Ground-state bootstrap of a soft mode with two components

On the whole of ℝ², with ħ = 1, H = ½(p_x² + p_y²) + V and
  V = 0.25(x² + y²) + 0.1(x² + y²)² + 2x²y² − x².
Bound the ground energy E₀ on both sides.

Bounds, including derived ones, are rounded outwards (lower ones down, upper ones up). Widths, growth factors and percentages come from the printed numbers, and keep two significant digits.

Expanded, V = 0.1x⁴ + 2.2x²y² + 0.1y⁴ − 0.75x² + 0.25y². The ground state is invariant under y → −y and x → −x. The partial derivatives of V are
  V_x = 0.4x³ + 4.4xy² − 1.5x
  V_y = 4.4x²y + 0.4y³ + 0.5y
Stationarity, ⟨[H, O]⟩ = 0, gives
  O = xp_x: ⟨p_x²⟩ = 0.4⟨x⁴⟩ + 4.4⟨x²y²⟩ − 1.5⟨x²⟩
  O = yp_y: ⟨p_y²⟩ = 4.4⟨x²y²⟩ + 0.4⟨y⁴⟩ + 0.5⟨y²⟩
So E₀ = ⟨ε⟩, with ε = 0.3x⁴ + 6.6x²y² + 0.3y⁴ − 1.5x² + 0.5y².

Every state has ⟨O†O⟩ ≥ 0, and the ground state also has ⟨O†[H, O]⟩ ≥ 0, as O cannot lower its energy. For O = ∂_x + W, with a polynomial W, these are ⟨P⟩ ≥ 0 and ⟨N⟩ ≥ 0, where
  P = xV_x + W² − W_x, N = ½V_xx − 2WV_x + 0.5|∇W|², and likewise in the other variables.

From below:
  O = ∂_x + 0.1x: P₁ = 0.4x⁴ + 4.4x²y² − 1.49x² − 0.1
  O = ∂_y + 1.4y: P₂ = 4.4x²y² + 0.4y⁴ + 2.46y² − 1.4
  ε − 0.5P₁ − 0.5P₂ = 0.1x⁴ + 2.2x²y² + 0.1y⁴ − 0.755x² − 0.73y² + 0.75
This equals −0.7 + 2.01x²y² + vᵀGv, where the positive pivots of G's Gaussian elimination show that it is a sum of squares:
  v = (y², x², 1), G = [0.1, 0.095, −0.365; 0.095, 0.1, −0.3775; −0.365, −0.3775, 1.45], pivots ≈ 0.10, 0.0098, 0.021
Hence E₀ ≥ −0.7.

From above:
  O = ∂_x + 2.5x: N₃ = −2x⁴ − 22x²y² + 8.1x² + 2.2y² + 2.375
  O = ∂_y + 3.1y: N₄ = −27.28x²y² − 2.48y⁴ + 2.2x² − 2.5y² + 5.055
  −ε − 0.16N₃ − 0.17N₄ = 0.02x⁴ + 1.5576x²y² + 0.1216y⁴ − 0.17x² − 0.427y² − 1.23935
This equals −1.65 + 1.46x²y² + vᵀGv:
  v = (y², x², 1), G = [0.1216, 0.0488, −0.2135; 0.0488, 0.02, −0.085; −0.2135, −0.085, 0.41065], pivots ≈ 0.12, 4.2×10⁻⁴, 0.035
Hence E₀ ≤ 1.65.

From below:
  O = ∂_x − 0.12x + 0.13x³ + xy²: P₅ = 0.0169x⁶ + 0.26x⁴y² + x²y⁴ + 0.3688x⁴ + 4.16x²y² − 1.8756x² − y² + 0.12
  O = ∂_x − 0.22x + 0.16x³ + 0.87xy²: N₆ = −0.128x⁶ − 2.104x⁴y² − 7.656x²y⁴ + 0.7712x⁴ + 6.4774x²y² + 0.37845y⁴ − 0.1656x² + 2.0086y² − 0.7258
  O = ∂_y + y + 0.84x²y + 0.05y³: P₇ = 0.7056x⁴y² + 0.084x²y⁴ + 0.0025y⁶ + 6.08x²y² + 0.5y⁴ − 0.84x² + 1.35y² − 1
  O = ∂_y + 0.95y + 0.85x²y + 0.1y³: N₈ = −7.48x⁴y² − 1.56x²y⁴ − 0.08y⁶ + 0.36125x⁴ − 7.51x²y² − 0.815y⁴ + 3.0075x² − 0.065y² + 0.70125
  ε − 0.589P₅ − 0.0784N₆ − 0.676P₇ − 0.0619N₈ = 0.0000811x⁶ − 0.00216x⁴y² + 0.0510104x²y⁴ + 0.003262y⁶ − 0.000046655x⁴ − 0.00327916x²y² − 0.01722198y⁴ − 0.00061281x² + 0.02294926y² + 0.618815345
This equals 0.616 + Σ vᵀGv:
  v = (x², 1), G = [0.000213345, −0.000586405; −0.000586405, 0.002815345], pivots ≈ 2.1×10⁻⁴, 0.0012
  v = (xy², x³, x), G = [0.0510104, −0.00108, −0.00163958; −0.00108, 0.0000811, −0.00013; −0.00163958, −0.00013, 0.00056], pivots ≈ 0.051, 5.8×10⁻⁵, 4.1×10⁻⁵
  v = (y³, y), G = [0.003262, −0.00861099; −0.00861099, 0.02294926], pivots ≈ 0.0033, 2.2×10⁻⁴
Hence E₀ ≥ 0.616.

Give weight 1 to x and y and weight 2 to each momentum. Both conditions, for all O up to a total weight, and stationarity, for products of two such O, form a semidefinite program in the moments. Its least and greatest ⟨H⟩ bound E₀, and its duals are checked exactly. The width between the bounds is relative to the zero-point energy, E₀ − min V ≈ 2.07.

constraints | free moments | lower | upper | width | seconds
⟨V⟩ with position moments only | 5 | −1.4063 | none | — | 0.03
weight 2, without ⟨O†[H, O]⟩ ≥ 0 | 5 | −0.67 | none | — | 0.03
weight 2 (8 operators) | 5 | −0.67 | 1.60 | 1.1 | 0.07
weight 3 (16 operators) | 10 | 0.634 | 0.93 | 0.14 | 0.1
weight 4 (30 operators) | 16 | 0.66398 | 0.703 | 0.019 | 0.2
weight 5 (50 operators) | 25 | 0.664626 | 0.66488 | 1.2×10⁻⁴ | 0.4
weight 6 (80 operators) | 35 | 0.66464176 | 0.6646444 | 1.3×10⁻⁶ | 1
weight 7 (120 operators) | 49 | 0.66464196 | 0.66464199 | 1.4×10⁻⁸ | 3

Trial states give E₀ ≤ 0.750 (Hartree product) and E₀ ≤ 0.66464197 (44 oscillator states a variable). The bootstrap's upper bound passes the first at weight 4.

With constraints left out at weight 5, each bound's distance from the opposite end of the best interval, [0.66464196, 0.66464197], grows by the factor in brackets:

restriction | lower | upper
momenta appear in no product | 0.628 (×2300) | 1.21 (×2300)
⟨O†O⟩ only without momenta | 0.6624 (×140) | 0.677 (×52)
⟨O†[H, O]⟩ ≥ 0 only to weight 4, stationarity kept | 0.66398 (×41) | 0.703 (×160)
⟨O†O⟩ only to weight 4 | 0.664570 (×4.5) | 0.6722 (×32)
no O of weight 5 acts on x | 0.66402 (×39) | 0.694 (×120)

The same constraints bound other means. The further columns are uncertified.

mean of | certified at weight 5 | a loose optimum at weight 2, without ⟨O†[H, O]⟩ ≥ 0 | Hartree product state
x² | [0.99986, 1.00070] | 3.45 | 0.85
y² | [0.27109, 0.27125] | 0.35 | 0.24
x²y² | [0.18233, 0.18247] | 0 within 10⁻⁴ | 0.20
x⁴ | [2.5132, 2.5156] | 13.12 | 1.79
p_x² | [0.30775, 0.30808] | 0.072 | 0.32

The variance of x is at least 0.999, so the dipole sum rule makes its polarizability at least 4 × 0.999² ≥ 3.992. A Gaussian with variances 0.73 and 0.25 gives E₀ ≤ 0.767, above the best upper bound by 4.9% of the zero-point energy. The harmonic approximation min V + ½Σω, with min V ≈ −1.406 and ω ≈ 1.73, 4.12, gives 1.519, which is provably too high.